A three-state model of the N4–C5 π bond order in 1H-tetrazole, bounded by hand

1H-Tetrazole, CH₂N₄, is the planar ring NH–N–N–N–CH, numbered 1 to 5 in that order. The ring atoms lie on a circle in the yz plane, with z pointing from its centre to N1 and numbers increasing from +z towards +y, and outside bonds are radial. It has N1–N2 = 1.33, N2–N3 = 1.29, N3–N4 = 1.36, N4–C5 = 1.31, C5–N1 = 1.36, N–H = 1.01 and C–H = 1.09 Å. Take the Coulomb Hamiltonian Ĥ of 6 π electrons (30 more are frozen) in 5 orbitals: π₁² π₂² π₃² of Hartree–Fock (RHF) in cc-pVDZ, and the 2 virtual π combinations closest to the STO-3G space. A is the N4–C5 π bond order, ½(u†v + v†u) summed over spin, for their atomic p_x orbitals u and v. Atomic orbitals are the valence STO-3G functions, projected on the active orbitals and Löwdin-orthogonalized.

Keep only the RHF determinant Φ and the normalized parts π₃² → π₄² of ĤΦ and π₂ → π₅ of AΦ. In that order, rounding defines a finite model. With rows separated by semicolons, the energy above Φ's, in 0.01 Eh, is
H = [0, 9, 0; 9, 74, 0; 0, 0, 49],
and A = 0.7725 + 0.01B, with
B = [0, 0, 22; 0, −57, 0; 22, 0, −36].
Enclose ⟨B⟩ in the lowest eigenvector ψ of H, whose eigenvalue is E₀. Bounds are rounded outwards.

The bounds on s² and 2sΔ, and the second proof's energy U, are rounded up before they are used. Widths and the percentage come from the printed numbers.

Without its first row and column, H has Gershgorin discs that start at 74 and 49. By interlacing, its second eigenvalue is at least β = 49. The discs of B give −58 ≤ B ≤ 22. A trial vector with mean energy U and variance σ² is within an angle of ψ whose sine s obeys s² ≤ σ²/(σ² + (β − U)²). If B has mean b and variance Δ² in it, splitting ψ along and across it gives b − 2sΔ − s²(b + 58) ≤ ⟨B⟩ ≤ b + 2sΔ + s²(22 − b).

Φ itself has U = b = 0, σ² = 9² = 81 and Δ² = 22² = 484. So s² ≤ 81/(81 + 49²) ≈ 0.0327, 2sΔ ≤ 7.96, and ⟨B⟩ lies in [−10, 9].

First-order perturbation theory gives (1, −9/74, 0/49), and 20 times that rounds to v = (20, −2, 0). Then v·v = 404, Hv = (−18, 32, 0) and Bv = (0, 114, 440), so U = −424/404 ≈ −1.04950, σ² = 1348/404 − U² ≈ 2.2352, b = −228/404 ≈ −0.564 and Δ² = 206596/404 − b² ≈ 511.1. So s² ≤ 2.2352/(2.2352 + 50.05²) ≈ 0.000892, 2sΔ ≤ 1.36, and ⟨B⟩ lies in [−2.0, 0.9].

Correcting each entry but the first by its residual over H_ii − U gives (20, −2 − 29.9/75, 0/50), and 5 times that rounds to v = (100, −12, 0). Then v·v = 10144, Hv = (−108, 12, 0) and Bv = (0, 684, 2200), so U = −10944/10144 ≈ −1.0788643533, σ² = 11808/10144 − U² ≈ 8.9562×10⁻⁵, b = −8208/10144 ≈ −0.809 and Δ² = 5307856/10144 − b² ≈ 522.6. So s² ≤ 8.9562×10⁻⁵/(8.9562×10⁻⁵ + 50.079²) ≈ 3.58×10⁻⁸, 2sΔ ≤ 0.00866, and ⟨B⟩ lies in [−0.818, −0.800].

A second proof needs no gap. If H + λB − L is positive, its mean in ψ gives λ⟨B⟩ ≥ L − E₀ ≥ L − U, with U = −1.07886 from the last v. Each L is just under the lowest eigenvalue of H + λB, found numerically, at the best of 12 round λ of each sign. For λ = 0.001 and L = −1.07969 that matrix is [1.07969, 9, 0.022; 9, 75.02269, 0; 0.022, 0, 50.04369]. Eliminating from the last row up, exactly but shown rounded, leaves [1.07968, 9; 9, 75.02269], and finally 1.07968 − 9²/75.02269 ≈ 7×10⁻⁶. All pivots are positive, so ⟨B⟩ ≥ (−1.07969 + 1.07886)/0.001 = −0.83.

For λ = −0.001 and L = −1.07808 that matrix is [1.07808, 9, −0.022; 9, 75.13508, 0; −0.022, 0, 50.11408]. Eliminating from the last row up, exactly but shown rounded, leaves [1.07807, 9; 9, 75.13508], and finally 1.07807 − 9²/75.13508 ≈ 1×10⁻⁵. All pivots are positive, so ⟨B⟩ ≤ (−1.07808 + 1.07886)/(−0.001) = −0.78.

The first proof's best interval is 2.8 times narrower than the second's. Together they put ⟨B⟩ in [−0.818, −0.8], and this model's ⟨A⟩ in [0.76432, 0.7645]. Diagonalization (uncertified) gives E₀ = −1.07887, a second eigenvalue of 49.0 against β = 49, and ⟨B⟩ = −0.807, of whose size the width is 2.2%. With all ¹A′ states of these orbitals, ⟨A⟩ would be 0.738; the bounds cover neither the truncation nor the rounding.